Partition function of an Ising antiferromagnet on a preferential-attachment graph

Spins σ = ±1 on sites a to k have H = −ΣJσσ′ over 18 bonds.
J = −1: ac, ad, ae, ag, ah, ai, aj, ak, bc, bk, cd, cf, ch, ci, de, df, dg, gj
Bound ln Z at kT = 1.

Bounds are rounded outwards (lower ones down, upper ones up), and the gaps between them come from the printed numbers.

As a trial state, keep only the tree ae, ak, bc, bk, ch, ci, de, df, dg, gj. Correlations multiply along it, with t = tanh(1) = 0.7616, so the other bonds' J⟨σσ⟩ are: ac via kb, t³; ad via e, −t²; ag via ed, t³; ah via kbc, −t⁴; ai via kbc, −t⁴; aj via edg, −t⁴; cd via bkae, t⁵; cf via bkaed, −t⁶. Gibbs–Bogoliubov adds (−t² + 2t³ − 3t⁴ + t⁵ − t⁶)/T to 11 ln 2 + 10 ln cosh(1), so ln Z ≥ 11.317. Retuning the tree's correlations gives 11.564, with ch moving most, to −0.32.

If a random tree contains each bond with probability ρ, then H is the mean of tree models with couplings J/ρ, and convexity bounds ln Z from above. With the two trees
ad, ae, ag, ak, bc, cd, ch, ci, df, gj
ac, ag, ah, ai, aj, bc, bk, cf, de, dg
equally likely, ln Z ≤ 11 ln 2 + 8 ln cosh(2) + 2 ln cosh(1) ≤ 19.093. Over all 2,772 spanning trees, ρ is the effective resistance: it runs from 24/77 on ac to 54/77 on ak. That gives 19.027.

Any n sites can hold Σρ ≤ n − 1, and within that limit the best ρ evens out |J|/ρ. Taking the densest part each time, and then contracting it, gives the bonds among a, c, d, e, f, g, h, i, j, with Σ|J| = 15 for eight tree bonds; then ak, bc, bk, with Σ|J| = 3 for two tree bonds. So ln Z ≤ 11 ln 2 + 8 ln cosh(15/8) + 2 ln cosh(3/2) ≤ 18.977, whatever the signs.

Splitting Z by the relative signs of some spins merges them into one, which feels the sum of their fields. Each line bounds one branch's ln Z with its own best ρ, after any constant ΣJσσ′/T among the merged spins.
a = d: field −2c − 2e − f − 2g − h − i − j − k; −1 + 10 ln 2 + 7 ln cosh(2) + 2 ln cosh(3/2) ≤ 16.9174
a = −d: field f − h − i − j − k; 1 + 10 ln 2 + 6 ln cosh(3/2) + 2 ln cosh(1) ≤ 13.9317
a = d = c: field −b − 2e − 2f − 2g − 2h − 2i − j − k; −3 + 9 ln 2 + 6 ln cosh(2) + 2 ln cosh(3/2) ≤ 12.8993
a = d = −c: field b − 2e − 2g − j − k; 1 + 9 ln 2 + 3 ln cosh(2) + 2 ln cosh(3/2) ≤ 12.9243
a = −d = c: field −b − 2h − 2i − j − k; 1 + 9 ln 2 + 2 ln cosh(2) + 2 ln cosh(3/2) + 2 ln cosh(1) ≤ 12.4668
a = −d = −c: field b + 2f − j − k; 1 + 9 ln 2 + ln cosh(2) + 2 ln cosh(3/2) + 2 ln cosh(1) ≤ 11.1418
a = d = c = g: field −b − 2e − 2f − 2h − 2i − 2j − k; −5 + 8 ln 2 + 5 ln cosh(2) + 2 ln cosh(3/2) ≤ 8.88108
a = d = c = −g: field −b − 2e − 2f − 2h − 2i − k; −1 + 8 ln 2 + 4 ln cosh(2) + 2 ln cosh(3/2) ≤ 11.55607
a = d = −c = g: field b − 2e − 2j − k; −1 + 8 ln 2 + 2 ln cosh(2) + 2 ln cosh(3/2) ≤ 8.90607
a = d = −c = −g: field b − 2e − k; 3 + 8 ln 2 + ln cosh(2) + 2 ln cosh(3/2) ≤ 11.58107
a = −d = c = g: field −b − 2h − 2i − 2j − k; 1 + 8 ln 2 + 3 ln cosh(2) + 2 ln cosh(3/2) ≤ 12.23107
a = −d = c = −g: field −b − 2h − 2i − k; 1 + 8 ln 2 + 2 ln cosh(2) + 2 ln cosh(3/2) ≤ 10.90607
a = −d = −c = g: field b + 2f − 2j − k; 1 + 8 ln 2 + 2 ln cosh(2) + 2 ln cosh(3/2) ≤ 10.90607
a = −d = −c = −g: field b + 2f − k; 1 + 8 ln 2 + ln cosh(2) + 2 ln cosh(3/2) ≤ 9.58107
The table sums Z over these branches and those of further splits, giving each its own retuned tree for the lower bound. The spins are picked greedily for the upper bound, in an untimed search. Gaps are relative to ln Z − 11 ln 2, which by enumeration is 5.029.
spins merged | ln Z ≥ | ln Z ≤ | gap | time
ad | 12.125 | 16.967 | 96% | 0.09 s
adc | 12.527 | 13.946 | 28% | 0.1 s
adcg | 12.550 | 13.226 | 13% | 0.2 s
adcgb | 12.654 | 12.655 | 0.020% | 0.03 s

Of seven rings of 3 bonds, all are frustrated; of nine rings of 4 bonds, none is frustrated. Enumeration gives the levels −8 (×84), −6 (×102), −4 (×340), −2 (×352), … and ln Z = 12.654. Bethe's choice ρ = 1 gives 15.433, which the bounds already show to be too high. At other temperatures, without branching, ln Z is bounded as follows.
T | tree ≥ | exact | reweighted ≤
4 | 7.92 | 8.10 | 8.62
2 | 8.77 | 9.27 | 11.24
1/2 | 19.46 | 20.45 | 36.71
1/4 | 35.46 | 36.43 | 72.70